12 repelling beads joined by 11 springs into a tree

Classical beads a to l move in three dimensions. Each of the springs ab, bc, cd, ck, cl, de, dj, ef, eh, ei, fg has the energy r²/2, and each of the 66 pairs of beads adds 1/r, r being their distance. Springs can cross. Enclose the lowest energy E₀.

Bounds are rounded outwards (lower ones down, upper ones up), the best c down, and energies in other dimensions up. Unless stated otherwise, gaps come from the printed bounds.

For any w > 0, 1/r ≥ m(w) − wr²/2 with m = (3/2)w^(1/3), and equality at w = 1/r³. Giving each pair a weight w leaves Σ m(w) plus a quadratic form in the positions, with the matrix Ω = L − L(w), where L is the springs' graph Laplacian and L(w) that of the weights. So Ω ⪰ 0 proves E₀ ≥ Σ m(w).

Equal weights. The degrees are 1, 2, 4, 3, 4, 2, 1, 1, 1, 1, 1, 1, and det(λ − L) = λ(λ − 1)²(λ − 3)(λ⁴ − 8λ³ + 17λ² − 9λ + 1)(λ⁴ − 9λ³ + 22λ² − 17λ + 4). Its lowest nonzero root, 0.1514, must cover the eigenvalue 12w of L(w), so w = 0.01261 (rounded down) and E₀ ≥ 23.04.

Paths. There are 11, 17, 18, 13, 6, 1 pairs at graph distances D = 1, 2, 3, 4, 5, 6. Try w = c/D³. By Cauchy–Schwarz a pair's r² is at most D times the sum of r² along a shortest path, so it loads each spring there by c/D², shared equally among such paths. The loads, divided by c, are
cd de: 1 + 5/4 + 10/9 + 12/16 + 6/25 + 1/36 = 4.3789
bc ef: 1 + 4/4 + 5/9 + 5/16 + 4/25 + 1/36 = 3.0558
ck cl eh ei: 1 + 3/4 + 3/9 + 3/16 + 1/25 = 2.3108
dj: 1 + 2/4 + 6/9 + 2/16 = 2.2917
ab fg: 1 + 1/4 + 3/9 + 2/16 + 3/25 + 1/36 = 1.8561
Loads up to 1 keep Ω ⪰ 0, so c ≈ 0.2284. The unrounded c gives m ≈ 0.9169, 0.4584, 0.3056, 0.2292, 0.1834, 0.1528 and E₀ ≥ 27.61. Testing Ω directly allows c = 0.3197, for 30.88.

Free weights. E is convex in the Gram matrix of the beads, so its minimum in 11 dimensions is easy to find, and its unrounded distances give the best w, here rounded down.
pairs | D | r | w | m | r in 3D
ab fg | 1 | 1.201 | 0.577 | 1.24877 | 1.20
bc ef | 1 | 1.558 | 0.264 | 0.96226 | 1.56
cd de | 1 | 1.908 | 0.144 | 0.78622 | 1.92
ck cl eh ei | 1 | 1.284 | 0.472 | 1.16790 | 1.28
dj | 1 | 1.218 | 0.554 | 1.23195 | 1.20
ac eg | 2 | 2.758 | 0.0476 | 0.54362 | 2.76
bd df | 2 | 3.219 | 0.0299 | 0.46557 | 3.25
bk bl fh fi | 2 | 2.093 | 0.109 | 0.71653 | 2.07–2.08
ce | 2 | 3.721 | 0.0194 | 0.40305 | 3.74
cj ej | 2 | 2.479 | 0.0656 | 0.60496 | 2.47
dh di dk dl | 2 | 2.682 | 0.0518 | 0.55916 | 2.68
hi kl | 2 | 1.960 | 0.132 | 0.76375 | 1.98
ad dg | 3 | 4.363 | 0.012 | 0.34341 | 4.40
ak al gh gi | 3 | 3.110 | 0.0332 | 0.48210 | 3.09
be cf | 3 | 5.014 | 0.00793 | 0.29912 | 5.16
bj fj | 3 | 3.533 | 0.0226 | 0.42409 | 3.34
ch ci ek el | 3 | 4.326 | 0.0123 | 0.34625 | 4.25–4.29
hj ij jk jl | 3 | 3.247 | 0.0292 | 0.46190 | 3.32–3.42
ae cg | 4 | 6.123 | 0.00435 | 0.24486 | 6.31
aj gj | 4 | 4.574 | 0.0104 | 0.32742 | 4.32
bf | 4 | 6.348 | 0.0039 | 0.23611 | 6.45
bh bi fk fl | 4 | 5.522 | 0.00593 | 0.27150 | 5.71–5.75
hk hl ik il | 4 | 4.912 | 0.00843 | 0.30528 | 4.45–4.98
af bg | 5 | 7.462 | 0.0024 | 0.20083 | 7.55
ah ai gk gl | 5 | 6.578 | 0.00351 | 0.22796 | 6.86–6.93
ag | 6 | 8.570 | 0.00158 | 0.17471 | 8.61
Ω has the diagonal 0.271, 0.862, 2.479, 1.867, 2.479, 0.862, 0.271, 0.134, 0.134, 0.132, 0.134, 0.134, and exact elimination finds only the positive pivots 0.271, 0.203, 0.310, 0.278, 0.654, 0.461, 0.0005, 0.001, 0.0004, 0.0003, 0.001. So E₀ ≥ 34.629. Weights of 14 digits (0.02 s) give 34.646, and with the best of 150 descents in 3D,
34.646 ≤ E₀ ≤ 34.667.

Relative to the upper bound, the gap is 34% with equal weights, 20% with paths, 11% with the best c and 0.061% with free weights. The relaxed optimum spans 6 dimensions (numerically), with Σx² = 80.9, 5.08, 3.71, 1.92, 1.92, 1.59 along its principal axes. The trial has Σx² = 84.4, 8.66, 3.98. Of the gap, from unrounded values, 1.0% is the quadratic form Ω, and the tangents lose 99.0%, led by the rows of hk (31.2%), hj (15.5%) and bj (13.5%). The best energies found in 1D (43.110) and in 2D (34.964) obey the same bound.